Seven quantum particles joined as a tree with three leaves: bounds from springs

Seven distinguishable particles of mass 1 move in the two-dimensional continuum at zero total momentum. They are bonded along 12, 24, 25, 37, 47, 56, and H = Σpᵢ²/2mᵢ + Σ_bonds v(r), with ħ = 1. Bound the ground-state energy E for v = ln r and v = r⁶.

Bounds are rounded outwards (lower ones down, upper ones up), and the constants in their formulas in the safe direction. Percentages come from the printed numbers.

If the kinetic energy is at least Σap², with each p conjugate to its bond, then E is at least the sum of the lowest levels e(a) of ap² + v. The naive split divides each particle's 1/2m equally among its bonds. Any springs kr²/2 on the bonds give a split that wastes nothing: if their ground state has ⟨r²⟩ = D on a bond, then a = kD²/2 and p = Σₗ⟨rₗ·r⟩pₗ/⟨r²⟩ (optimized Hall–Post). In the tables D, a and e are rounded down in turn, and sums count each bond of a row. For k = 1 the normal modes' z = ω² solve z⁶ − 12z⁵ + 54z⁴ − 114z³ + 115z² − 50z + 7 = 0, and are 0.260, 0.626, 1.41, 2.27, 3.10, 4.33, so Σω = ΣD ≈ 7.84.
bonds | naive a | D | a
12 | 1/2 + 1/6 = 2/3 | 1.32586 | 0.87895
24 | 1/6 + 1/4 = 5/12 | 1.24857 | 0.77946
25 | 1/6 + 1/4 = 5/12 | 1.25879 | 0.79227
37 | 1/2 + 1/4 = 3/4 | 1.35784 | 0.92186
47 | 1/4 + 1/4 = 1/2 | 1.29078 | 0.83305
56 | 1/4 + 1/2 = 3/4 | 1.35570 | 0.91896

For v = ln r, scaling gives e(a) ≥ 0.526508 + (ln a)/2. The best springs obey k ∝ 1/D, solved by iteration (0.06 s) and rounded.
bond | naive e | e at k = 1 | tuned k | D | a | e
12 | 0.3237 | 0.46199 | 0.9 | 1.39343 | 0.87374 | 0.45902
24 | 0.0887 | 0.40193 | 1 | 1.25419 | 0.78649 | 0.40642
25 | 0.0887 | 0.41008 | 0.98 | 1.27694 | 0.79898 | 0.41429
37 | 0.3826 | 0.48582 | 0.86 | 1.46082 | 0.91761 | 0.48351
47 | 0.1799 | 0.43517 | 0.94 | 1.33161 | 0.83339 | 0.43538
56 | 0.3826 | 0.48425 | 0.86 | 1.45705 | 0.91288 | 0.48093
Summing over bonds gives E ≥ 1.4462 (naive), 2.67924 (k = 1) and 2.67955 (tuned k). Parabolas α + 0.636 kr²/2 that touch v lie above it, so envelope theory gives Σα + Σω ≤ −1.3977 + 7.5208 × √0.636, and E ≤ 4.6002. A Gaussian with variances sD has ⟨H⟩ ≤ 1.8802/s + 3 ln s + 1.2701, so E ≤ 2.8684 at s = 0.627. Write it as exp(−ρ²/4s). Any function of this hyperradius ρ sees at most −0.62674∇² + 6 ln ρ − 5.9276 in 12 dimensions, the operator that reproduces those terms, so E ≤ 2.8278. On a tree, a product of two-body ground states has no cross terms, so E ≤ 6 e(1) ≤ 3.1591, as e(1) ≤ 0.526509.
Thus 2.67955 ≤ E ≤ 2.8278. Relative to ⟨T⟩ = 3, the three splits fall short by 46%, 5.0% and 4.9%, and the envelope misses by 59%. Tuning the springs closes under 1% of the gap left at k = 1.

For v = r⁶, scaling gives e(a) ≥ 2.60938 a^(3/4). The best springs obey k ∝ D², solved by iteration (0.06 s) and rounded.
bond | naive e | e at k = 1 | tuned k | D | a | e
12 | 1.925 | 2.3687 | 0.98 | 1.34194 | 0.88239 | 2.3756
24 | 1.353 | 2.1646 | 0.92 | 1.29870 | 0.77584 | 2.1570
25 | 1.353 | 2.1912 | 0.92 | 1.30822 | 0.78726 | 2.1808
37 | 2.102 | 2.4549 | 1 | 1.35958 | 0.92422 | 2.4596
47 | 1.551 | 2.2753 | 0.95 | 1.32400 | 0.83266 | 2.2745
56 | 2.102 | 2.4491 | 1 | 1.35843 | 0.92266 | 2.4565
Summing over bonds gives E ≥ 10.386 (naive), 13.9038 (k = 1) and 13.9040 (tuned k). Parabolas α + 3.33 kr²/2 that touch v lie below it, so envelope theory gives Σα + Σω ≥ −4.682 + 7.689 × √3.33, and E ≥ 9.349. A Gaussian with variances sD has ⟨H⟩ ≤ 1.9224/s + 680.98 s³, so E ≤ 14.635 at s = 0.175. Functions of its hyperradius see at most −0.64080∇² + 0.25335 ρ⁶ in 12 dimensions, so E ≤ 14.389. On a tree, a product of two-body ground states has no cross terms, so E ≤ 6 e(1) ≤ 15.657, as e(1) ≤ 2.60939.
Thus 13.9040 ≤ E ≤ 14.389. Relative to the best upper bound, the three splits fall short by 28%, 3.4% and 3.4%, and the envelope misses by 35%. Tuning the springs closes under 1% of the gap left at k = 1.